Which orbitals need the T2′ condition

Example 1: difluorocarbene, in 3-21G

Difluorocarbene (CF₂, SMILES F[C]F, with its heavy atoms numbered from the left). Its nuclei are fixed at these points, in Å:
F1 0 −1.036 0.197
C 0 0 −0.591
F3 0 1.036 0.197
We keep 18 electrons in 24 localized RHF/3-21G orbitals, and freeze 6 core electrons. Filled in Hartree–Fock: 1 = sp(F1), 2 = px(F1), 3 = p(F1), 4 = σ(F1–C), 5 = sp(C), 6 = σ(C–F3), 7 = sp(F3), 8 = px(F3), 9 = p(F3). Empty: 10 = σ*(F1–C), 11 = px(C), 12 = σ*(C–F3). Outer (empty, and beyond the valence shells): 13–16 = s, px, py, pz on F1; 17–20 = s, px, py, pz on C; 21–24 = s, px, py, pz on F3.

H is the Hamiltonian in these orbitals, defined by its integrals rounded to doubles, and E₀ is its lowest singlet energy, in this finite basis and not the continuum. Energies are in millihartree, measured from the Hartree–Fock energy, rounded to −235.37396 hartree. Hartree–Fock means the solution that our iterations reach, which need not be the lowest. Bounds are proved, rounding errors included, and other numbers are only computed. The bounds are rounded outwards, and the windows between them come from the printed numbers, as do percentages. A solve can stop short of its optimum, usually by under 0.1 millihartree, so two solves of the same program can differ slightly.

A lower bound L comes from a semidefinite program that writes H − L as a sum of squares, plus terms that vanish at this electron number and spin. The P, Q and G conditions supply the squares O†O in which O is a sum of terms a_p a_q (P), of terms a†_p a†_q (Q), or of terms a†_p a_q and a constant (G). The T2′ condition supplies (C + u)†(C + u) + (C + v)(C + v)†, whose three-body parts cancel. Here C is a sum of cubic terms a†_p a_q a_r, and u and v are sums of single annihilators. We use the doublet part of T2′, in which C has spin ½ and is a sum of terms E_pq a_r, where E_pq = a†_p↑ a_q↑ + a†_p↓ a_q↓. The dual program minimizes the energy over one- and two-electron density matrices that give the vanishing terms a zero mean and no allowed square a negative one. No real state need have these relaxed density matrices. A square's mean is a quadratic form in its coefficients, so each condition says that this form's matrix has no negative eigenvalue. To write it, we normal-order the terms with respect to Hartree–Fock, and count distinct products of spin-orbital operators as orthonormal.

An upper bound comes from a trial state, for which we try two or more choices of orbitals and starting point, suggested by a rough solve with T2′, and keep the most promising. Apart from the bound, we compute the state's second-order perturbation correction, from a random sample of its terms if there are too many to sum.

A selected-CI trial state of about 500,000 determinants in localized orbitals gives E₀ ≤ −325.4, and second-order perturbation theory would lower its energy by 3.1. P, Q and G give E₀ ≥ −393.5, so the window between the bounds is 68.1 wide.

The whole T2′ matrix has rows for 24³ = 13824 index triples pqr. It gives E₀ ≥ −330.8, a window of 5.4. To see which orbitals it needs, we now allow only the triples with at least one index in a set A, and let u and v range over all orbitals. Each round tries adding each group of orbitals to A, and keeps the change that gains most. Where two tries are the same up to symmetry, we may solve just one. We stop once we have 94% of the whole matrix's gain or 70% of its triples, or when only one group is left. A group's change in occupation is the sum of |occupation − Hartree–Fock occupation| over its orbitals.
group | orbitals | change in occupation in the trial state | in the relaxed density matrices of P, Q and G
filled(F1) | 1–3 | 0.054 | 0.083
σ(F1–C) | 4, 10 | 0.058 | 0.077
sp(C) | 5 | 0.055 | 0.092
σ(C–F3) | 6, 12 | 0.058 | 0.077
filled(F3) | 7–9 | 0.054 | 0.083
px(C) | 11 | 0.072 | 0.123
outer s(F1) | 13 | 0.004 | 0.006
outer p(F1) | 14–16 | 0.024 | 0.029
outer s(C) | 17 | 0.006 | 0.009
outer p(C) | 18–20 | 0.011 | 0.021
outer s(F3) | 21 | 0.004 | 0.006
outer p(F3) | 22–24 | 0.024 | 0.029

Before trying a change, we find the lowest and the fifth-lowest eigenvalue of the enlarged T2′ matrix at the present relaxed density matrices, in thousandths. A negative eigenvalue is a violation, and any above −0.05 is shown as 0. We also find the excess pair energy: how much lower the relaxed density matrices put the mean of H's double excitations ij → ab, from occupied to empty orbitals, than the trial state does. It counts the excitations whose four indices would contain an allowed triple for the first time. We leave it out where it is negligible for every change, and altogether if the relaxed one-electron density matrix, with either none or all of the triples, is far from the trial state's.

Round 1, with A empty.
change | new triples | lowest eigenvalue | fifth | excess pair energy
filled(F1) | 4563 | −9.2 | −5.3 | 25.8
σ(F1–C) | 3176 | −10.4 | −6.2 | 22.4
sp(C) | 1657 | −15.8 | −5.2 | 12.8
σ(C–F3) | 3176 | −10.4 | −6.2 | 22.4
filled(F3) | 4563 | −9.2 | −5.3 | 25.8
px(C) | 1657 | −9.5 | −4.8 | 16.0
outer s(F1) | 1657 | −0.9 | −0.6 | 6.0
outer p(F1) | 4563 | −3.6 | −2.1 | 15.4
outer s(C) | 1657 | −0.8 | −0.7 | 5.5
outer p(C) | 4563 | −2.0 | −1.4 | 10.5
outer s(F3) | 1657 | −0.9 | −0.6 | 6.0
outer p(F3) | 4563 | −3.5 | −2.1 | 15.4
Gains (here and below, from the unrounded bounds), largest first: filled(F1) 13.9, filled(F3) 13.9, σ(F1–C) 10.9, σ(C–F3) 10.9, outer p(F1) 6.5, outer p(F3) 6.5, sp(C) 5.7, px(C) 3.4, outer p(C) 2.5, outer s(F1) 0.61, outer s(F3) 0.61, outer s(C) 0.34.
We add filled(F1), which allows 24³ − 21³ = 4563 triples and gives E₀ ≥ −379.6, a window of 54.2.

Round 2, with A = {1–3}.
change | new triples | lowest eigenvalue | fifth | excess pair energy
σ(F1–C) | 2402 | −10.6 | −5.8 | 13.4
sp(C) | 1261 | −14.7 | −5.6 | 10.4
σ(C–F3) | 2402 | −10.0 | −6.1 | 17.0
filled(F3) | 3429 | −8.6 | −5.4 | 23.8
px(C) | 1261 | −8.7 | −5.4 | 8.9
outer s(F1) | 1261 | −1.1 | −0.8 | 0.9
outer p(F1) | 3429 | −2.1 | −1.8 | 2.4
outer s(C) | 1261 | −1.3 | −0.9 | 3.9
outer p(C) | 3429 | −2.3 | −1.8 | 6.5
outer s(F3) | 1261 | −1.1 | −0.8 | 5.7
outer p(F3) | 3429 | −3.1 | −2.3 | 14.4
Gains, largest first: filled(F3) 17.8, σ(F1–C) 15.3, σ(C–F3) 14.6, sp(C) 10.3, outer p(F3) 8.4, px(C) 8.3, outer p(F1) 6.2, outer p(C) 5.7, outer s(F1) 2.6, outer s(C) 2.1, outer s(F3) 1.4.
We add filled(F3), which allows 24³ − 18³ = 7992 triples and gives E₀ ≥ −361.8, a window of 36.4.

Round 3, with A = {1–3, 7–9}.
change | new triples | lowest eigenvalue | fifth | excess pair energy
σ(F1–C) | 1736 | −7.9 | −4.8 | 8.9
sp(C) | 919 | −10.4 | −4.4 | 8.0
σ(C–F3) | 1736 | −7.9 | −4.8 | 8.9
px(C) | 919 | −7.0 | −4.4 | 2.1
outer s(F1) | 919 | −0.8 | −0.5 | 0.6
outer p(F1) | 2457 | −1.5 | −1.3 | 1.8
outer s(C) | 919 | −1.1 | −0.7 | 2.6
outer p(C) | 2457 | −1.7 | −1.3 | 3.3
outer s(F3) | 919 | −0.8 | −0.5 | 0.6
outer p(F3) | 2457 | −1.5 | −1.3 | 1.8
Gains, largest first: σ(F1–C) 14.6, σ(C–F3) 14.6, sp(C) 11.2, px(C) 8.8, outer p(C) 5.7, outer p(F1) 5.2, outer p(F3) 5.2, outer s(C) 2.6, outer s(F1) 2.1, outer s(F3) 2.1.
We add σ(F1–C), which allows 24³ − 16³ = 9728 triples and gives E₀ ≥ −347.2, a window of 21.8.

So 70% of the triples gain 46.3 of the possible 62.7, or 74%.

Example 2: oxygen difluoride with its F1–O and O–F3 bonds stretched to 3.05 Å, in 6-31G

The definitions and methods carry over from above, with every symbol now referring to this example.

Oxygen difluoride (F₂O, SMILES FOF, with its heavy atoms numbered from the left), with its F1–O and O–F3 bonds stretched from 1.37 to 3.05 Å. Its nuclei are fixed at these points, in Å:
F1 0 −2.435 0.565
O 0 0 −1.271
F3 0 2.435 0.565
We keep 20 electrons in 24 localized RHF/6-31G orbitals, and freeze 6 core electrons. Filled in Hartree–Fock: 1 = s(F1), 2 = px(F1), 3 = p(F1), 4 = σ(F1–O), 5 = s(O), 6 = px(O), 7 = σ(O–F3), 8 = s(F3), 9 = px(F3), 10 = p(F3). Empty: 11 = σ*(F1–O), 12 = σ*(O–F3). Outer (empty, and beyond the valence shells): 13–16 = s, px, py, pz on F1; 17–20 = s, px, py, pz on O; 21–24 = s, px, py, pz on F3.

Energies are in millihartree, measured from the Hartree–Fock energy, rounded to −272.86429 hartree.

A selected-CI trial state of about 2 million determinants in atom-centred orbitals gives E₀ ≤ −868.1, and second-order perturbation theory would lower its energy by 0.22. P, Q and G give E₀ ≥ −950.4, so the window between the bounds is 82.3 wide.

The whole T2′ matrix has rows for 24³ = 13824 index triples pqr. It gives E₀ ≥ −882.9, a window of 14.8. To see which orbitals it needs, we now allow only the triples with all three indices in a set A, and let u and v range over all orbitals. Each round tries adding each group of orbitals to A, and also loosening the rule so that a triple needs one index fewer in A, and keeps the change that gains most per new triple.
group | orbitals | change in occupation in the trial state | in the relaxed density matrices of P, Q and G
filled(F1) | 1–3 | 0.036 | 0.660
σ(F1–O) | 4, 11 | 2.031 | 1.903
filled(O) | 5, 6 | 1.017 | 0.712
σ(O–F3) | 7, 12 | 1.892 | 1.903
filled(F3) | 8–10 | 0.037 | 0.660
outer(F1) | 13–16 | 0.046 | 0.059
outer(O) | 17–20 | 0.044 | 0.062
outer(F3) | 21–24 | 0.045 | 0.058

We start with σ(F1–O) and σ(O–F3), where the trial state changes the occupations most. That allows 4³ = 64 triples and gives E₀ ≥ −950.4, a window of 82.3.

Round 1, with A = {4, 7, 11, 12}.
change | new triples | lowest eigenvalue | fifth
filled(F1) | 279 | −5.5 | −1.4
filled(O) | 152 | −1.2 | 0
filled(F3) | 279 | −7.2 | −2.2
outer(F1) | 448 | −3.8 | −1.0
outer(O) | 448 | −2.5 | −1.0
outer(F3) | 448 | −3.8 | −1.0
looser rule | 960 | −26.4 | −9.4
Gains (here and below, from the unrounded bounds), largest first: outer(O) 0.94, outer(F1) 0.11, outer(F3) 0.11, looser rule 0.04, filled(F1) 0.00, filled(O) 0.00, filled(F3) 0.00.
We add outer(O), which allows 8³ = 512 triples and gives E₀ ≥ −949.4, a window of 81.3.

Round 2, with A = {4, 7, 11, 12, 17–20}.
change | new triples | lowest eigenvalue | fifth
filled(F1) | 819 | −8.5 | −3.6
filled(O) | 488 | −11.8 | −8.0
filled(F3) | 819 | −9.4 | −4.5
outer(F1) | 1216 | −3.9 | −1.2
outer(F3) | 1216 | −3.8 | −1.2
looser rule | 3072 | −28.0 | −13.9
Gains, largest first: filled(O) 20.6, looser rule 10.4, outer(F1) 0.25, outer(F3) 0.25, filled(F1) 0.09, filled(F3) 0.09.
We add filled(O), which allows 10³ = 1000 triples and gives E₀ ≥ −928.8, a window of 60.7.

Round 3, with A = {4–7, 11, 12, 17–20}.
change | new triples | lowest eigenvalue | fifth
filled(F1) | 1197 | −17.0 | −10.7
filled(F3) | 1197 | −17.9 | −11.7
outer(F1) | 1744 | −4.2 | −2.0
outer(F3) | 1744 | −4.2 | −2.0
looser rule | 4200 | −35.9 | −17.1
Gains, largest first: looser rule 2.2, outer(F1) 1.2, outer(F3) 1.2, filled(F1) 0.72, filled(F3) 0.72.
We add outer(F1), which allows 14³ = 2744 triples and gives E₀ ≥ −927.6, a window of 59.5.

Round 4, with A = {4–7, 11–20}.
change | new triples | lowest eigenvalue | fifth
filled(F1) | 2169 | −21.0 | −12.9
filled(F3) | 2169 | −15.9 | −9.5
outer(F3) | 3088 | −6.2 | −3.0
looser rule | 5880 | −35.6 | −17.5
Gains, largest first: filled(F1) 20.9, looser rule 9.6, filled(F3) 1.5, outer(F3) 1.3.
We add filled(F1), which allows 17³ = 4913 triples and gives E₀ ≥ −906.7, a window of 38.6.

Round 5, with A = {1–7, 11–20}.
change | new triples | lowest eigenvalue | fifth
filled(F3) | 3087 | −30.1 | −11.2
outer(F3) | 4348 | −6.0 | −4.2
looser rule | 6069 | −27.0 | −10.2
Gains, largest first: outer(F3) 3.0, filled(F3) 2.6, looser rule 1.9.
We add filled(F3), which allows 20³ = 8000 triples and gives E₀ ≥ −904.1, a window of 36.0.

So 58% of the triples gain 46.3 of the possible 67.5, or 69%.

Example 3: oxygen difluoride, in 6-31G

The definitions and methods carry over from above, with every symbol now referring to this example.

Oxygen difluoride (F₂O, SMILES FOF, with its heavy atoms numbered from the left). Its nuclei are fixed at these points, in Å:
F1 0 −1.091 0.253
O 0 0 −0.569
F3 0 1.091 0.253
We keep 20 electrons in 24 localized RHF/6-31G orbitals, and freeze 6 core electrons. Filled in Hartree–Fock: 1 = s(F1), 2 = p(F1), 3 = px(F1), 4 = σ(F1–O), 5 = s(O), 6 = px(O), 7 = σ(O–F3), 8 = s(F3), 9 = p(F3), 10 = px(F3). Empty: 11 = σ*(F1–O), 12 = σ*(O–F3). Outer (empty, and beyond the valence shells): 13–16 = s, px, py, pz on F1; 17–20 = s, px, py, pz on O; 21–24 = s, px, py, pz on F3.

Energies are in millihartree, measured from the Hartree–Fock energy, rounded to −273.37756 hartree.

A selected-CI trial state of about 1 million determinants in localized orbitals gives E₀ ≤ −399.0, and second-order perturbation theory would lower its energy by 2.2. P, Q and G give E₀ ≥ −480.4, so the window between the bounds is 81.4 wide.

The whole T2′ matrix has rows for 24³ = 13824 index triples pqr. It gives E₀ ≥ −404.1, a window of 5.1. To see which orbitals it needs, we now allow only the triples with at least two indices in a set A, and let u and v range over all orbitals. Each round tries adding each group of orbitals to A, and keeps the change that gains most.
group | orbitals | change in occupation in the trial state | in the relaxed density matrices of P, Q and G
filled(F1) | 1–3 | 0.052 | 0.086
σ(F1–O) | 4, 11 | 0.155 | 0.207
filled(O) | 5, 6 | 0.047 | 0.090
σ(O–F3) | 7, 12 | 0.155 | 0.207
filled(F3) | 8–10 | 0.052 | 0.086
outer s | 13, 17, 21 | 0.024 | 0.035
outer p | 14–16, 18–20, 22–24 | 0.093 | 0.122

We also find the excess pair energy: how much lower the relaxed density matrices put the mean of H's double excitations ij → ab, from occupied to empty orbitals, than the trial state does. It counts the excitations whose four indices would contain an allowed triple for the first time. We leave it out where it is negligible for every change, and altogether if the relaxed one-electron density matrix, with either none or all of the triples, is far from the trial state's.

Round 1, with A empty.
change | new triples | lowest eigenvalue | fifth | excess pair energy
filled(F1) | 594 | −1.4 | −0.3 | 14.9
σ(F1–O) | 272 | −1.4 | 0 | 14.5
filled(O) | 272 | −0.3 | 0 | 13.0
σ(O–F3) | 272 | −1.4 | 0 | 14.5
filled(F3) | 594 | −1.4 | −0.3 | 14.9
outer s | 594 | 0 | 0 | 2.2
outer p | 4374 | −2.8 | −1.1 | 19.1
Gains (here and below, from the unrounded bounds), largest first: filled(F1) 0.85, filled(F3) 0.85, outer p 0.53, σ(F1–O) 0.00, filled(O) 0.00, σ(O–F3) 0.00, outer s 0.00.
We add filled(F1), which allows 3³ + 3·3²·21 = 594 triples and gives E₀ ≥ −479.6, a window of 80.6.

Round 2, with A = {1–3}.
change | new triples | lowest eigenvalue | fifth | excess pair energy
σ(F1–O) | 956 | −4.1 | −3.0 | 18.1
filled(O) | 956 | −3.1 | −2.0 | 14.1
σ(O–F3) | 956 | −4.2 | −2.3 | 17.6
filled(F3) | 1566 | −2.6 | −1.7 | 15.9
outer s | 1566 | −2.7 | −1.2 | 4.4
outer p | 6318 | −5.6 | −3.3 | 19.3
Gains, largest first: σ(F1–O) 9.2, outer p 8.5, outer s 2.2, filled(F3) 2.1, filled(O) 2.0, σ(O–F3) 1.3.
We add σ(F1–O), which allows 5³ + 3·5²·19 = 1550 triples and gives E₀ ≥ −470.4, a window of 71.4.

Round 3, with A = {1–4, 11}.
change | new triples | lowest eigenvalue | fifth | excess pair energy
filled(O) | 1292 | −9.3 | −4.8 | 16.6
σ(O–F3) | 1292 | −8.6 | −5.9 | 16.2
filled(F3) | 2034 | −6.7 | −4.0 | 18.0
outer s | 2034 | −3.7 | −2.3 | 4.8
outer p | 7074 | −9.7 | −7.2 | 18.4
Gains, largest first: outer p 17.2, filled(O) 9.2, σ(O–F3) 6.9, outer s 6.0, filled(F3) 5.6.
We add outer p, which allows 14³ + 3·14²·10 = 8624 triples and gives E₀ ≥ −453.2, a window of 54.2.

Round 4, with A = {1–4, 11, 14–16, 18–20, 22–24}.
change | new triples | lowest eigenvalue | fifth | excess pair energy
filled(O) | 1616 | −7.7 | −4.2 | 11.1
σ(O–F3) | 1616 | −10.9 | −5.1 | 17.2
filled(F3) | 2358 | −6.6 | −4.0 | 15.3
outer s | 2358 | −4.5 | −2.2 | 14.7
Gains, largest first: σ(O–F3) 20.6, filled(F3) 14.4, filled(O) 13.3, outer s 11.4.
We add σ(O–F3), which allows 16³ + 3·16²·8 = 10240 triples and gives E₀ ≥ −432.6, a window of 33.6.

So 74% of the triples gain 47.8 of the possible 76.3, or 63%.

Example 4: MgF⁺ at 3.05 Å (singlet), in cc-pVDZ

The definitions and methods carry over from above, with every symbol now referring to this example.

MgF⁺, with its nuclei 3.05 Å apart along z. We keep 8 electrons in 26 localized RHF/cc-pVDZ orbitals, and freeze 12 core electrons. Filled in Hartree–Fock: 1 = σ(Mg–F), 2 = s(F), 3 = px(F), 4 = py(F). Empty: 5 = sp(Mg), 6 = px(Mg), 7 = py(Mg), 8 = σ*(Mg–F). Outer (empty, and beyond the valence shells): 9–17 = s, px, py, pz, dxy, dyz, dz², dxz, dx²−y² on Mg; 18–26 = s, px, py, pz, dxy, dyz, dz², dxz, dx²−y² on F.

Energies are in millihartree, measured from the Hartree–Fock energy, rounded to −298.61791 hartree.

A selected-CI trial state of about 400,000 determinants in natural orbitals gives E₀ ≤ −282.0, and second-order perturbation theory would lower its energy by less than 0.01. P, Q and G give E₀ ≥ −338.5, so the window between the bounds is 56.5 wide.

The whole T2′ matrix has rows for 26³ = 17576 index triples pqr. It gives E₀ ≥ −284.3, a window of 2.3. To see which orbitals it needs, we now allow only the triples with all three indices in a set A, and let u and v range over all orbitals. Each round tries adding each group of orbitals to A, and also loosening the rule so that a triple needs one index fewer in A, and keeps the change that gains most per new triple.
group | orbitals | change in occupation in the trial state | in the relaxed density matrices of P, Q and G
σ(Mg–F) | 1, 8 | 1.164 | 1.224
s(F) | 2 | 0.029 | 0.024
px(F) | 3 | 0.023 | 0.349
py(F) | 4 | 0.023 | 0.349
sp(Mg) | 5 | 0.079 | 0.146
px(Mg) | 6 | 0.002 | 0.001
py(Mg) | 7 | 0.002 | 0.001
outer(Mg) | 9–17 | 0.013 | 0.018
outer(F) | 18–26 | 0.063 | 0.082

We start with σ(Mg–F) and sp(Mg), where the trial state changes the occupations most. That allows 3³ = 27 triples and gives E₀ ≥ −338.5, a window of 56.5.

Round 1, with A = {1, 5, 8}.
change | new triples | lowest eigenvalue | fifth
s(F) | 37 | 0 | 0
px(F) | 37 | 0 | 0
py(F) | 37 | 0 | 0
px(Mg) | 37 | 0 | 0
py(Mg) | 37 | 0 | 0
outer(Mg) | 1701 | 0 | 0
outer(F) | 1701 | −0.9 | −0.7
looser rule | 621 | −0.3 | 0
Gains (here and below, from the unrounded bounds), largest first: outer(F) 1.5, s(F) 0.01, px(F) 0.01, py(F) 0.01, px(Mg) 0.00, py(Mg) 0.00, outer(Mg) 0.00, looser rule 0.00.
We add outer(F), which allows 12³ = 1728 triples and gives E₀ ≥ −337.0, a window of 55.0.

Round 2, with A = {1, 5, 8, 18–26}.
change | new triples | lowest eigenvalue | fifth
s(F) | 469 | −5.2 | −1.3
px(F) | 469 | −1.3 | −0.6
py(F) | 469 | −1.3 | −0.6
px(Mg) | 469 | −0.1 | 0
py(Mg) | 469 | −0.1 | 0
outer(Mg) | 7533 | −1.3 | −0.1
looser rule | 6048 | −9.1 | −1.8
Gains, largest first: looser rule 20.9, s(F) 6.2, px(F) 3.0, py(F) 3.0, outer(Mg) 0.35, px(Mg) 0.05, py(Mg) 0.05.
We add s(F), which allows 13³ = 2197 triples and gives E₀ ≥ −330.8, a window of 48.8.

Round 3, with A = {1, 2, 5, 8, 18–26}.
change | new triples | lowest eigenvalue | fifth
px(F) | 547 | −2.7 | −1.3
py(F) | 547 | −2.7 | −1.3
px(Mg) | 547 | −0.1 | 0
py(Mg) | 547 | −0.1 | 0
outer(Mg) | 8451 | −1.5 | −0.2
looser rule | 6591 | −5.4 | −2.3
Gains, largest first: looser rule 26.9, px(F) 9.7, py(F) 9.7, outer(Mg) 1.5, px(Mg) 0.13, py(Mg) 0.13.
We add px(F), which allows 14³ = 2744 triples and gives E₀ ≥ −321.1, a window of 39.1.

Round 4, with A = {1–3, 5, 8, 18–26}.
change | new triples | lowest eigenvalue | fifth
py(F) | 631 | −6.9 | −3.5
px(Mg) | 631 | −0.4 | −0.2
py(Mg) | 631 | −0.2 | −0.1
outer(Mg) | 9423 | −1.4 | −0.5
looser rule | 7056 | −6.2 | −3.2
Gains, largest first: looser rule 30.4, py(F) 29.1, outer(Mg) 2.6, px(Mg) 0.54, py(Mg) 0.28.
We add py(F), which allows 15³ = 3375 triples and gives E₀ ≥ −292.0, a window of 10.0.

Round 5, with A = {1–5, 8, 18–26}.
change | new triples | lowest eigenvalue | fifth
px(Mg) | 721 | −0.4 | −0.2
py(Mg) | 721 | −0.4 | −0.2
outer(Mg) | 10449 | −2.0 | −0.8
looser rule | 7425 | −3.0 | −1.6
Gains, largest first: looser rule 7.6, outer(Mg) 4.8, px(Mg) 1.1, py(Mg) 1.1.
We add px(Mg), which allows 16³ = 4096 triples and gives E₀ ≥ −290.9, a window of 8.9.

Round 6, with A = {1–6, 8, 18–26}.
change | new triples | lowest eigenvalue | fifth
py(Mg) | 817 | −0.5 | −0.2
outer(Mg) | 11529 | −2.1 | −0.8
looser rule | 7680 | −2.6 | −1.2
Gains, largest first: looser rule 6.5, outer(Mg) 5.1, py(Mg) 1.2.
We add py(Mg), which allows 17³ = 4913 triples and gives E₀ ≥ −289.7, a window of 7.7.

So 28% of the triples gain 48.8 of the possible 54.2, or 90%.

Example 5: GeF⁺ at 2.45 Å (singlet), in 6-31G*

The definitions and methods carry over from above, with every symbol now referring to this example.

GeF⁺, with its nuclei 2.45 Å apart along z. We keep 10 electrons in 31 localized RHF/6-31G* orbitals, and freeze 30 core electrons. Filled in Hartree–Fock: 1 = s(Ge), 2 = σ(Ge–F), 3 = s(F), 4 = px(F), 5 = py(F). Empty: 6 = px(Ge), 7 = py(Ge), 8 = σ*(Ge–F). Outer (empty, and beyond the valence shells): 9–22 = s, px, py, pz, dxy, dyz, dz², dxz, dx²−y², dxy′, dyz′, dz²′, dxz′, dx²−y²′ on Ge; 23–31 = s, px, py, pz, dxy, dyz, dz², dxz, dx²−y² on F.

Energies are in millihartree, measured from the Hartree–Fock energy, rounded to −2174.10330 hartree.

A selected-CI trial state of about 1 million determinants in localized orbitals gives E₀ ≤ −277.6, and second-order perturbation theory would lower its energy by 0.38. P, Q and G give E₀ ≥ −336.7, so the window between the bounds is 59.1 wide.

The whole T2′ matrix has rows for 31³ = 29791 index triples pqr. It gives E₀ ≥ −282.8, a window of 5.2. To see which orbitals it needs, we now allow only the triples with at least two indices in a set A, and let u and v range over all orbitals. Each round tries adding each group of orbitals to A, and also loosening the rule so that a triple needs one index fewer in A, and keeps the change that gains most per new triple.
group | orbitals | change in occupation in the trial state | in the relaxed density matrices of P, Q and G
s(Ge) | 1 | 0.086 | 0.107
σ(Ge–F) | 2, 8 | 0.315 | 0.347
filled(F) | 3–5 | 0.201 | 0.343
empty(Ge) | 6, 7 | 0.186 | 0.315
outer s(Ge) | 9 | 0.002 | 0.003
outer p(Ge) | 10–12 | 0.011 | 0.014
outer d(Ge) | 13–22 | 0.019 | 0.026
outer s(F) | 23 | 0.008 | 0.012
outer p(F) | 24–26 | 0.040 | 0.048
outer d(F) | 27–31 | 0.019 | 0.027

We also find the excess pair energy: how much lower the relaxed density matrices put the mean of H's double excitations ij → ab, from occupied to empty orbitals, than the trial state does. It counts the excitations whose four indices would contain an allowed triple for the first time. We leave it out where it is negligible for every change, and altogether if the relaxed one-electron density matrix, with either none or all of the triples, is far from the trial state's.

We start with σ(Ge–F), where the trial state changes the occupations most. That allows 2³ + 3·2²·29 = 356 triples and gives E₀ ≥ −336.7, a window of 59.1.

Round 1, with A = {2, 8}.
change | new triples | lowest eigenvalue | fifth | excess pair energy
s(Ge) | 427 | −5.5 | −3.0 | 5.2
filled(F) | 1719 | −6.8 | −3.3 | 29.9
empty(Ge) | 1004 | −12.2 | −1.4 | 4.2
outer s(Ge) | 427 | −0.5 | 0 | 0.2
outer p(Ge) | 1719 | −2.2 | 0 | 0.4
outer d(Ge) | 9580 | −2.8 | −0.4 | 2.7
outer s(F) | 427 | −1.9 | 0 | 2.9
outer p(F) | 1719 | −2.9 | −0.9 | 8.7
outer d(F) | 3515 | −3.9 | −1.2 | 13.9
looser rule | 5046 | −18.7 | −6.6 | 8.9
Gains (here and below, from the unrounded bounds), largest first: filled(F) 24.3, looser rule 9.9, outer d(F) 3.7, empty(Ge) 1.7, outer p(F) 1.5, s(Ge) 0.91, outer d(Ge) 0.33, outer s(F) 0.13, outer p(Ge) 0.02, outer s(Ge) 0.00.
We add filled(F), which allows 5³ + 3·5²·26 = 2075 triples and gives E₀ ≥ −312.4, a window of 34.8.

Round 2, with A = {2–5, 8}.
change | new triples | lowest eigenvalue | fifth | excess pair energy
s(Ge) | 841 | −11.8 | −5.7 | 6.8
empty(Ge) | 1796 | −20.2 | −4.3 | 4.6
outer s(Ge) | 841 | −0.6 | −0.2 | 0.2
outer p(Ge) | 2853 | −2.1 | −0.7 | 0.4
outer d(Ge) | 12100 | −3.6 | −1.7 | 2.7
outer s(F) | 841 | −2.8 | −0.8 | 0.4
outer p(F) | 2853 | −3.7 | −1.8 | 0.4
outer d(F) | 5225 | −1.8 | −1.1 | 0.9
looser rule | 10140 | −21.0 | −8.4 | 2.3
Gains, largest first: looser rule 22.6, outer p(F) 8.6, empty(Ge) 7.1, s(Ge) 5.5, outer d(F) 4.6, outer s(F) 4.4, outer d(Ge) 3.7, outer p(Ge) 1.6, outer s(Ge) 0.52.
We add s(Ge), which allows 6³ + 3·6²·25 = 2916 triples and gives E₀ ≥ −306.9, a window of 29.3.

Round 3, with A = {1–5, 8}.
change | new triples | lowest eigenvalue | fifth
empty(Ge) | 2012 | −18.8 | −7.6
outer s(Ge) | 955 | −0.5 | −0.3
outer p(Ge) | 3159 | −2.2 | −0.9
outer d(Ge) | 12700 | −2.8 | −1.3
outer s(F) | 955 | −2.6 | −0.8
outer p(F) | 3159 | −3.6 | −1.8
outer d(F) | 5675 | −1.8 | −1.0
looser rule | 11250 | −21.9 | −4.8
Gains, largest first: looser rule 22.0, outer p(F) 9.1, empty(Ge) 9.0, outer d(F) 4.8, outer d(Ge) 4.5, outer s(F) 4.4, outer p(Ge) 2.4, outer s(Ge) 0.54.
We add outer s(F), which allows 7³ + 3·7²·24 = 3871 triples and gives E₀ ≥ −302.6, a window of 25.0.

Round 4, with A = {1–5, 8, 23}.
change | new triples | lowest eigenvalue | fifth
empty(Ge) | 2204 | −18.6 | −7.7
outer s(Ge) | 1057 | −0.5 | −0.2
outer p(Ge) | 3429 | −2.1 | −0.8
outer d(Ge) | 13180 | −2.7 | −1.2
outer p(F) | 3429 | −2.9 | −1.7
outer d(F) | 6065 | −2.0 | −1.1
looser rule | 12096 | −21.6 | −4.7
Gains, largest first: looser rule 17.8, empty(Ge) 9.0, outer p(F) 5.8, outer d(F) 4.9, outer d(Ge) 4.3, outer p(Ge) 2.2, outer s(Ge) 0.40.
We add empty(Ge), which allows 9³ + 3·9²·22 = 6075 triples and gives E₀ ≥ −293.5, a window of 15.9.

Round 5, with A = {1–8, 23}.
change | new triples | lowest eigenvalue | fifth
outer s(Ge) | 1225 | −0.8 | −0.2
outer p(Ge) | 3861 | −1.5 | −0.3
outer d(Ge) | 13780 | −2.5 | −0.8
outer p(F) | 3861 | −1.1 | −0.8
outer d(F) | 6665 | −1.0 | −0.6
looser rule | 13068 | −4.8 | −1.8
Gains, largest first: looser rule 9.9, outer p(F) 4.2, outer d(F) 4.0, outer d(Ge) 3.2, outer p(Ge) 1.7, outer s(Ge) 0.59.
We add outer p(F), which allows 12³ + 3·12²·19 = 9936 triples and gives E₀ ≥ −289.4, a window of 11.8.

Round 6, with A = {1–8, 23–26}.
change | new triples | lowest eigenvalue | fifth
outer s(Ge) | 1387 | −0.6 | −0.2
outer p(Ge) | 4239 | −1.1 | −0.2
outer d(Ge) | 13780 | −1.9 | −0.6
outer d(F) | 7115 | −1.4 | −0.7
looser rule | 12996 | −3.7 | −1.3
Gains, largest first: looser rule 6.1, outer d(F) 5.0, outer d(Ge) 2.4, outer p(Ge) 1.0, outer s(Ge) 0.46.
We add outer d(F), which allows 17³ + 3·17²·14 = 17051 triples and gives E₀ ≥ −284.3, a window of 6.7.

So 57% of the triples gain 52.4 of the possible 53.9, or 97%.